The Hartree–Fock weight in quintet CrS, from energy moments

CrS has a bond of 2.12 Å, with z pointing from Cr to S. Ĥ is the Coulomb Hamiltonian of 12 electrons (28 more are frozen) in 10 orbitals: 9σ² 10σ² 4π⁴ 11σ¹ 1δ² 5π¹ of Hartree–Fock (ROHF) in def2-TZVP, and the 2 virtual combinations closest to the MINAO space. The open π shell mixes σ with δ, and labels give the larger part. Its rounded integrals define a finite-basis problem, not the continuum one. Energies are in mEh, with totals counted from E(ROHF) = −1440.823 Eh. The spin-averaged Fock levels are 9σ −795 (91% on S), 10σ −335 (79% on S), 4π −300/−296, 11σ −155 (99% on Cr), 1δ −132/−121, 5π −120/176 and 12σ 56 (72% on Cr). Percentages are uncertified weights of orbitals on atoms and, below, of vectors in excitations i → a of the ROHF determinant (only the largest are listed).

ψ is the lowest of 2060 ⁵B₂ states (in C₂v), with energy E₀. Bound w = |⟨Φ|ψ⟩|², for the ROHF determinant Φ, from its Lanczos coefficients a_k (diagonal) and b_k, which encode its energy moments, and a sharp floor under the second level. Bounds are rounded outwards. Widths are taken from the printed bounds; other table entries, intermediate steps and diagnostics use unrounded values.

As exceptions, (V/D)², the share of the variance and the share of the slack come from the printed numbers.

The second ⁵B₂ level (27% 4π 11σ → 5π 12σ), rounded down, is β = 40. A verified Cholesky factorization of Ĥ − β plus a rank-one term proves that only ψ lies below it (this step needs the whole matrix, and is not timed below). So w is Φ's whole weight below 40. These are the heaviest excitations in ψ, each with the norm V and mean energy D of its part of ĤΦ, and the first-order weight (V/D)² (all uncertified):
excitation | coupling V | energy D | (V/D)² | weight in ψ
4π → 5π | 22 | 207 | 0.011 | 0.080
10σ → 12σ | 24 | 156 | 0.024 | 0.036
4π 11σ → 5π 12σ | 17 | 271 | 0.0039 | 0.033
10σ 4π → 5π 12σ | 73 | 641 | 0.013 | 0.026
4π 1δ → 5π 12σ | 15 | 257 | 0.0034 | 0.020

Their V² make up 40% of the variance, b₁² = 130.76². With a₁ = 0, Cantelli's inequality gives w ≥ 40²/(40² + 130.76²) ≈ 0.085. Next, a₂ = 882.88, so the Ritz values are 441.44 ∓ √(441.44² + 130.76²) = −18.96 and 901.84. As E₀ is below the first, averaging (Ĥ − 901.84)² in Φ gives w ≤ (130.76² + 901.84²)/920.80² ≈ 0.980 (Gauss). For the other side, the pivots of the Lanczos matrix minus β start from d₁ = −40, with d₂ = 882.88 − 40 + 130.76²/40 = 1270.3. Closing the chain with a* = β + b₂²/d₂ = 40 + 662.20²/1270.3 = 385.2 makes β an eigenvalue, with the levels −122, 40 and 1350 (Gauss–Radau) and the lowest eigenvector (1, −0.9327, 1.2179). No spectrum with these moments has less weight below β (Chebyshev–Markov–Stieltjes), so w ≥ 1/(1 + 0.9327² + 1.2179²) ≈ 0.298.

Repeating this for 10 steps (21 ms to find a_k and b_k), the lowest levels also enclose E₀ (Lehmann, Ritz). The last column uses the uncertified w = 0.7387:
k | a_k | b_k | d_k | a* | E₀ ≥ | E₀ ≤ | w ≥ | w ≤ | width/(1 − w)
1 | 0 | 131 | −40 | −387 | −427.5 | 0 | 0.085 | 1 | 3.5
2 | 883 | 662 | 1270 | 385 | −122.0 | −18.9 | 0.298 | 0.980 | 2.6
3 | 1730 | 1148 | 1345 | 1020 | −74.9 | −25.9 | 0.462 | 0.957 | 1.9
4 | 2551 | 1477 | 1531 | 1465 | −59.2 | −30.3 | 0.564 | 0.933 | 1.4
5 | 2994 | 1542 | 1529 | 1596 | −52.3 | −34.0 | 0.628 | 0.904 | 1.1
6 | 3250 | 1788 | 1654 | 1974 | −49.0 | −36.7 | 0.665 | 0.875 | 0.80
7 | 3712 | 1759 | 1739 | 1820 | −47.0 | −38.9 | 0.691 | 0.845 | 0.59
8 | 3272 | 1540 | 1451 | 1675 | −45.9 | −40.7 | 0.708 | 0.817 | 0.42
9 | 3340 | 2104 | 1665 | 2698 | −45.4 | −41.8 | 0.717 | 0.797 | 0.31
10 | 5185 | 2416 | 2487 | 2388 | −45.0 | −42.5 | 0.724 | 0.783 | 0.23

At k = 3, 56% of the slack is in the lower bound, whose spectrum puts 0.52 at 40. The true second level has 0.18, and the heaviest excited levels have 0.18 at 41 (27% 4π 11σ → 5π 12σ), 0.0078 at 105 (41% 10σ → 12σ) and 0.0072 at 163 (18% 4π 1δ → 5π 12σ), uncertified. Lowering β to −2 or −27 would leave w ≥ 0.079 or 0. Knowing E₀ = −44.32 would give Eckart's w ≥ 40/84.32 ≈ 0.474, and Gordon's w ≤ 1/(1 + (44.32/130.76)²) ≈ 0.897, and then [0.650, 0.840] at k = 2, [0.694, 0.803] at k = 3 and [0.713, 0.780] at k = 4.

Varying Cr–S, with new orbitals each time:
Cr–S | b₁ | a₂ | b₂ | β | w ≥ (Cantelli) | w at k = 2 | w later | heaviest excitation
1.90 Å | 157 | 985 | 703 | 71 | 0.169 | [0.454, 0.977] | [0.7771, 0.7811] at k = 13 | 5.6% 4π → 5π
2.12 Å | 131 | 883 | 662 | 40 | 0.085 | [0.298, 0.980] | [0.735, 0.749] at k = 14 | 8.0% 4π → 5π
2.30 Å | 122 | 776 | 606 | 17 | 0.018 | [0.130, 0.977] | [0.6855, 0.6901] at k = 20 | 10% 4π → 5π
2.50 Å | 120 | 660 | 527 | −5 | none | [0.018, 0.970] | [0.596, 0.616] at k = 20 | 13% 4π → 5π

So w falls at each step from 1.90 Å to 2.50 Å.